Charge transfer with three strictly correlated electrons on 8 sites of a square lattice

A finite lattice model has three electrons, at most one per site. The sites are A (0,0), B (0,1), C (6,0), D (3,1), E (4,1), F (5,1), G (6,1), H (5,2):

  A           C
  B     D E F G
            H

The Coulomb pair energy 120/r is rounded to w = 120, 85, 60, 54, 40, 38, 30, 29, 24, 24, 22, 20, 20 at squared distances r² = 1, 2, 4, 5, 9, 10, 16, 17, 25, 26, 29, 36, 37. For 0 ≤ x ≤ 0.9 the mean occupations are ρ = A 1 − x, B 0.75, C 0.15, D 0.35, E 0.25, F 0.2, G 0.1 + x, H 0.2. A plan is a mixture of configurations (lists of occupied sites) with these means, and V(x) is the least mean repulsion of any plan.

The pair energies are
    B  C  D   E   F   G   H
A 120 20 38  29  24  20  22
B     20 40  30  24  20  24
C        38  54  85 120  54
D           120  60  40  54
E               120  60  85
F                   120 120
G                        85

Lower bounds. For a potential u on the sites, let c be the least of repulsion minus summed u over the 56 configurations. Averaging over a plan gives V(x) ≥ c + Σ u_i ρ_i(x), a line of slope u_G − u_A. Each u below is optimal at the stated x, and a configuration that attains c is in brackets.
1. At x = 0, u = (100, 102, 0, 50, 31, 20, 2, 18) has c = 198 − 252 = −54 (ABD) and Σuρ = 209.55 − 98x, so V ≥ 155.55 − 98x.
2. At x = 0.9, u = (0, 2, 100, 52, 62, 116, 135, 81) has c = 98 − 187 = −89 (ADG) and Σuρ = 103.1 + 135x, so V ≥ 14.1 + 135x.
3. Lines 1 and 2 cross at x ≈ 0.61, where u = (44, 46, 5, 0, 10, 60, 36, 29) has c = 168 − 150 = 18 (ABF) and Σuρ = 103.15 − 8x, so V ≥ 121.15 − 8x.
4. Lines 1 and 3 cross at x ≈ 0.38, where u = (68, 70, 0, 18, 28, 24, 6, 22) has c = 168 − 162 = 6 (ABF) and Σuρ = 143.6 − 62x, so V ≥ 149.6 − 62x.
5. Lines 2 and 3 cross at x ≈ 0.75, where u = (60, 62, 21, 0, 10, 64, 56, 29) has c = 168 − 186 = −18 (ABF) and Σuρ = 136.35 − 4x, so V ≥ 118.35 − 4x.
6. Lines 1 and 4 cross at x ≈ 0.17, where u = (75, 77, 0, 15, 21, 10, 2, 8) has c = 179 − 173 = 6 (ABE) and Σuρ = 147.05 − 73x, so V ≥ 153.05 − 73x.
7. Lines 3 and 4 cross at x ≈ 0.53, where u = (68, 70, 0, 18, 28, 49, 31, 47) has c = 168 − 187 = −19 (ABF) and Σuρ = 156.1 − 37x, so V ≥ 137.1 − 37x.
8. Lines 4 and 6 cross at x ≈ 0.31, where u = (75, 77, 0, 15, 25, 14, 6, 12) has c = 179 − 177 = 2 (ABE) and Σuρ = 150.05 − 69x, so V ≥ 152.05 − 69x.

Upper bounds. At both ends, and wherever the highest line changes, a plan attains it:
x = 0: 0.25 ABE + 0.2 ABF + 0.2 ABH + 0.15 ACD + 0.1 ABD + 0.1 ADG costs 0.25·179 + 0.2·168 + 0.2·166 + 0.15·96 + 0.1·198 + 0.1·98 = 155.55.
Lines 1 and 6, x = 2.5/25 = 0.1: 0.25 ABE + 0.2 ABF + 0.2 ABH + 0.15 ACD + 0.1 ADG + 0.1 BDG costs 0.25·179 + 0.2·168 + 0.2·166 + 0.15·96 + 0.1·98 + 0.1·100 = 145.75.
Lines 6 and 8, x = 1/4 = 0.25: 0.25 ADG + 0.2 ABF + 0.2 ABH + 0.15 BCE + 0.1 ABE + 0.1 BDG costs 0.25·98 + 0.2·168 + 0.2·166 + 0.15·104 + 0.1·179 + 0.1·100 = 134.8.
Lines 8 and 4, x = 2.45/7 = 0.35: 0.25 ADG + 0.2 ABF + 0.2 ABH + 0.15 BCE + 0.1 BDG + 0.1 BEG costs 0.25·98 + 0.2·168 + 0.2·166 + 0.15·104 + 0.1·100 + 0.1·110 = 127.9.
Lines 4 and 7, x = 12.5/25 = 0.5: 0.25 BDG + 0.25 BEG + 0.2 ABF + 0.15 ACH + 0.1 ADG + 0.05 ABH costs 0.25·100 + 0.25·110 + 0.2·168 + 0.15·96 + 0.1·98 + 0.05·166 = 118.6.
Lines 7 and 3, x = 15.95/29 = 0.55: 0.25 BDG + 0.25 BEG + 0.2 ABF + 0.15 ACH + 0.1 ADG + 0.05 BGH costs 0.25·100 + 0.25·110 + 0.2·168 + 0.15·96 + 0.1·98 + 0.05·129 = 116.75.
Lines 3 and 5, x = 2.8/4 = 0.7: 0.25 ADG + 0.25 BEG + 0.2 BGH + 0.15 BCF + 0.1 BDG + 0.05 ABF costs 0.25·98 + 0.25·110 + 0.2·129 + 0.15·129 + 0.1·100 + 0.05·168 = 115.55.
Lines 5 and 2, x = 104.25/139 = 0.75: 0.25 ADG + 0.25 BEG + 0.2 BGH + 0.15 BCF + 0.1 BDG + 0.05 BFG costs 0.25·98 + 0.25·110 + 0.2·129 + 0.15·129 + 0.1·100 + 0.05·164 = 115.35.
x = 0.9: 0.25 BEG + 0.2 BFG + 0.2 BGH + 0.15 CDG + 0.1 ADG + 0.1 BDG costs 0.25·110 + 0.2·164 + 0.2·129 + 0.15·198 + 0.1·98 + 0.1·100 = 135.6.
Mixing neighbouring plans attains it in between, so V is exact throughout. Its greatest sag below its end-to-end chord is 26.61, and relative to that the largest gap was 76% with 2 lines, 29% with 3, 6.1% with 4 or 5, 2.5% with 6 and 0.96% with 7.

At a kink two potentials are optimal, so their difference stops a combination of counts n from fluctuating:
x | slope | in every optimal plan
0.1 | −98 → −73 | 2n(CG) − 3n(AB) − 5n(D) = −6, and also n(ABD) = 2
0.25 | −73 → −69 | n(EFGH) = 1
0.35 | −69 → −62 | 17n(FH) + 10n(DE) + 7n(CG) = 17, and also n(ABDE) = 2
0.5 | −62 → −37 | n(FGH) = 1
0.55 | −37 → −8 | 29n(F) + 23n(CG) − 6n(AB) = 17, and also n(CFG) = 1
0.7 | −8 → −4 | 5n(G) + 4n(ABC) + n(F) = 9, and also n(FG) = 1
0.75 | −4 → 135 | 27n(CG) − 112n(AB) = −85
For any bias b between −4 and 135, V(x) − bx is least at x = 0.75.